How a potential on C1 polarizes the rest of divinyl ketone

Divinyl ketone, C₅H₆O, is the planar all-trans zigzag CH₂–CH–C(O)–CH–CH₂, numbered 1 to 5 in that order, with O6 on C3. Its chain bonds lie in the yz plane at ±30° to +y, with the even atoms towards +z, and all its angles are 120°. Its bonds, and their symmetric copies, are C1–C2 = 1.34, C2–C3 = 1.50, C3–O6 = 1.22 and C–H = 1.09 Å. Ĥ is the Coulomb Hamiltonian of 6 π electrons (38 more are frozen) in 6 orbitals: π₁² π₂² π₃² of Hartree–Fock (RHF) in cc-pVDZ, and the 3 virtual π combinations closest to the STO-3G space. Its rounded integrals define a finite-basis problem, not the continuum one. Energies are in Eh, with totals counted from E(RHF) = −267.671 Eh. The Fock levels are π₁ −0.544 (45% on O6), π₂ −0.385 (26% each on C2 and C4), π₃ −0.379 (24% on O6), π₄ 0.161 (28% on C3), π₅ 0.276 (26% each on C1 and C5) and π₆ 0.402 (35% on C3). Percentages are uncertified weights of orbitals on atoms and, below, of vectors in excitations i → a of the RHF determinant (only the largest are listed).

ψ is the lowest of 95 ¹A₁ states (in C₂v), with energy E₀. Let O_b be the number of π electrons on atom b, in Löwdin-orthogonalized projections of the valence STO-3G functions. Adding −εO_a to Ĥ, where a is C1, changes ⟨O_b⟩ by εR_b to first order. Bound R_b, first when b is C3. Bounds are rounded outwards. Widths are taken from the printed bounds; other table entries, intermediate steps and diagnostics use unrounded values.

As an exception, the self-response's ratio to the uncoupled one comes from the printed numbers. Its range is rounded outwards.

R_b = 2⟨f|K⁻¹|g⟩, where K = Ĥ − E₀, and f and g are the parts of O_aψ and O_bψ orthogonal to ψ. An untimed diagonalization, then verified, supplies ψ and the gap in K ⪰ Δ for each symmetry in which f has a part:
symmetry | states | lowest state | Δ | f consists of | ‖f‖ | ‖g‖ | ⟨f, g⟩
¹A₁ | 94 | 57% π₃ → π₄ | 0.355 | 47% π₂ → π₅ and 28% π₃ → π₄ | 0.3944 | 0.5926 | 0.0053
¹B₂ | 80 | 54% π₂ → π₄ | 0.354 | 37% π₃ → π₅ and 36% π₂ → π₄ | 0.4023 | 0 | 0

For any x and y, with residuals r = f − Kx and s = g − Ky, J = ⟨f, y⟩ + ⟨x, s⟩ is off by ⟨r|K⁻¹|s⟩. As ‖2K⁻¹ − 1/Δ‖ ≤ 1/Δ, R_b lies in 2J + (⟨r, s⟩ ± ‖r‖‖s‖)/Δ, summed over symmetries (Barnsley–Robinson). With x = y = 0 this is (0.005262 ± 0.3944×0.5926)/0.355 ≈ [−0.65, 0.68]. Taking x = f/ω, with f's mean excitation energy ω = 0.484 and 0.466, and y likewise, gives 0.0384 + (0.003711 ± 0.07475×0.1352)/0.355 ≈ [0.020, 0.078]. Later rows make J stationary in larger spaces: the span of O_cψ over all atoms c, or excitations of the determinant. Widths are relative to the uncertified R_b = 0.0561.
x and y | dimension | ms | 2J | centre shift | ± | R_b | relative width | R_a
x = y = 0 | 0 | 2 | 0 | 0.015 | 0.658 | [−0.65, 0.68] | 2370% | [0.00, 1.80]
x ∝ f, y ∝ g | 2 | 2 | 0.0384 | 0.0105 | 0.0285 | [0.020, 0.078] | 103% | [1.336, 1.403]
span of all O_cψ | 5 | 3 | 0.0546 | 0.002 | 0.0153 | [0.041, 0.072] | 55% | [1.372, 1.395]
singles | 9 | 3 | 0.051 | −0.015 | 0.273 | [−0.24, 0.31] | 980% | [1.14, 1.90]
up to doubles | 54 | 3 | 0.057 | −0.01 | 0.227 | [−0.18, 0.28] | 820% | [1.18, 1.88]
up to triples | 119 | 3 | 0.055 | 0.0009 | 0.0219 | [0.033, 0.078] | 80% | [1.376, 1.418]
up to quadruples | 164 | 3 | 0.0566 | −0.0015 | 0.0096 | [0.045, 0.065] | 36% | [1.379, 1.407]
up to quintuples | 173 | 3 | 0.056099 | 0.000175 | 0.000175 | [0.05609, 0.05645] | 0.64% | [1.383897, 1.383988]

Pooling the symmetries, with one gap and total norms, would make the doubles' interval 1.4 times as wide. The 5 vectors made from the correlated ψ give an interval 15 times narrower than the 54 excitations of the determinant.

For all atoms, beside the uncertified sum over uncoupled RHF orbitals:
b | bonds from C1 | ⟨f, g⟩ | uncoupled | x ∝ f, y ∝ g | span of all O_cψ | up to quintuples | first of all the trial spaces to fix the sign
C1 | 0 | 0.3173 | 1.563 | [1.336, 1.403] | [1.372, 1.395] | [1.383897, 1.383988] | x ∝ f, y ∝ g
C2 | 1 | −0.2973 | −1.371 | [−1.225, −1.168] | [−1.216, −1.194] | [−1.205098, −1.205070] | x ∝ f, y ∝ g
C3 | 2 | 0.0053 | −0.039 | [0.020, 0.078] | [0.041, 0.072] | [0.05609, 0.05645] | x ∝ f, y ∝ g
C4 | 3 | 0.0033 | −0.003 | [0.000, 0.058] | [0.018, 0.040] | [0.028810, 0.028838] | span of all O_cψ
O6 | 3 | −0.0224 | −0.134 | [−0.234, −0.163] | [−0.228, −0.196] | [−0.21235, −0.21186] | x ∝ f, y ∝ g
C5 | 4 | −0.0063 | −0.016 | [−0.087, −0.020] | [−0.063, −0.040] | [−0.051894, −0.051803] | x ∝ f, y ∝ g

Alternation of the sign with the number of bonds provably fails at C4 and C5. The uncoupled estimate has the wrong sign at C3 and C4. By the best bounds on R_a, the self-response is 0.88 to 0.89 times the uncoupled one.